Temple and Schur bounds for Cu₅ as a 5-site fragment of the triangular lattice

All 5 sites are Cu²⁺ (s = 1/2). H = Σ J Sᵢ·Sⱼ over 6 bonds (model values, cm⁻¹):
J = 60 on 2–3, 2–4
J = 35 on 4–5
J = 30 on 1–2, 3–5
J = −11 on 3–4
Bound E(S), the lowest energy of total spin S, and find the ground state's spin.

Bounds are rounded outwards (lower ones down, upper ones up), and the squared elements w and the terms of Schur's sum are rounded up. Errors and differences come from the printed numbers.

With S(…) summing spins, H is H₀ = −11 S₃·S₄ + 60 S₂·S(3,4) + 30 S(2,3,4)·S₅ plus V = 30 S₁·S₂ − 30 S₂·S₅ + 5 S₄·S₅. If S(3,4), S(2,3,4) and S(2,3,4,5) have spins a, b and c, H₀ has Kambe's levels ε = −35.5 a(a+1) + 15 b(b+1) + 15 c(c+1) − 25.5. Piece by piece,
  30 S₁·S₂ ≥ −30×(1/2)×(1/2 + 1) = −22.5
  −30 S₂·S₅ ≥ −30×(1/2)×(1/2) = −7.5
  5 S₄·S₅ ≥ −5×(1/2)×(1/2 + 1) = −3.75
So V ≥ −22.5 − 7.5 − 3.75 = −33.75.

By Weyl, a sector's nth level is at least its nth ε − 33.75; ρ is this bound for n = 2. Its first Kambe state has ⟨H⟩ = η ≥ E, where each bond of V adds J × projection factors × the dot product of the groups it joins. V's squared elements w to other states follow from 6j symbols, and only nonzero ones are listed. Temple gives E ≥ η − Σw/(ρ − η) if η < ρ. The Schur complement gives E ≥ L if L < ρ and Σ w/(ε − 33.75 − L) ≤ η − L.

S = 1/2, 5 multiplets: (a, b, c) = (1, 1/2, 0) at ε = −85.25, (1, 1/2, 1) at −55.25, (0, 1/2, 0) at −14.25, (1, 3/2, 1) at −10.25, …
  η = −85.25 + 0 − 30×(−1/3)×(−3/4) + 5×(2/3)×(−3/4) = −95.25, and ρ = −89.
  To (1, 1/2, 1) at −55.25: w = 30²×1/48 = 18.75
  To (0, 1/2, 0) at −14.25: w = 5²×3/16 = 4.6875
  To (1, 3/2, 1) at −10.25: w = 30²×1/6 = 150
  Temple: E ≥ −95.25 − 173.4375/6.25 ≥ −123.00, worse than Weyl's −119.
  Schur: L = −99.78 works, as 18.75/10.78 + 4.6875/51.78 + 150/55.78 ≤ 1.74 + 0.091 + 2.69 = 4.521 ≤ 4.53.

S = 3/2, 4 multiplets: (a, b, c) = (1, 1/2, 1) at ε = −55.25, (1, 3/2, 1) at −10.25, (0, 1/2, 1) at 15.75, (1, 3/2, 2) at 49.75.
  η = −55.25 + 30×(−1/6)×(1/2) − 30×(−1/3)×(1/4) + 5×(2/3)×(1/4) = −653/12, between −54.417 and −54.416, and ρ = −44.
  To (1, 3/2, 1) at −10.25: w = (30 − 4×30 − 2×5)²×1/72 < 138.9
  To (0, 1/2, 1) at 15.75: w = 5²×1/48 < 0.5209
  To (1, 3/2, 2) at 49.75: w = 30²×5/24 = 187.5
  Temple: E ≥ −54.417 − 326.9209/10.416 ≥ −85.81.
  Schur: L = −63.8 works, as 138.9/19.8 + 0.5209/45.8 + 187.5/79.8 ≤ 7.016 + 0.012 + 2.35 = 9.378 ≤ 9.383.

Diagonalization certifies −98.2877 ≤ E(1/2) ≤ −98.2876. Errors from that upper end, relative to η − E ≈ −95.25 + 98.2876 = 3.0376, with Schur and Ritz keeping the lowest Kambe states exactly:
  Weyl: ≥ −119 (682%)
  Temple: ≥ −123.00 (814%)
  1 state: ≥ −99.78 (49%), ≤ −95.25 (100%)
  2 states: ≥ −99.96 (55%), ≤ −95.63 (87%)
  3 states: ≥ −99.92 (54%), ≤ −95.67 (86%)
  4 states: ≥ −98.2885 (0.030%), ≤ −98.2815 (0.20%)
Schur's bound holds at every size, but need not rise with it.
Second-order perturbation theory, −95.25 − 18.75/30 − 4.6875/71 − 150/75 ≈ −97.94, is too high by 11% of η − E.

For other spins Weyl gives E(5/2) ≥ 16 from (1, 3/2, 2). So S = 1/2 is lowest, by between −63.8 + 98.2876 = 34.4876 and −54.416 + 98.2877 = 43.8717 cm⁻¹.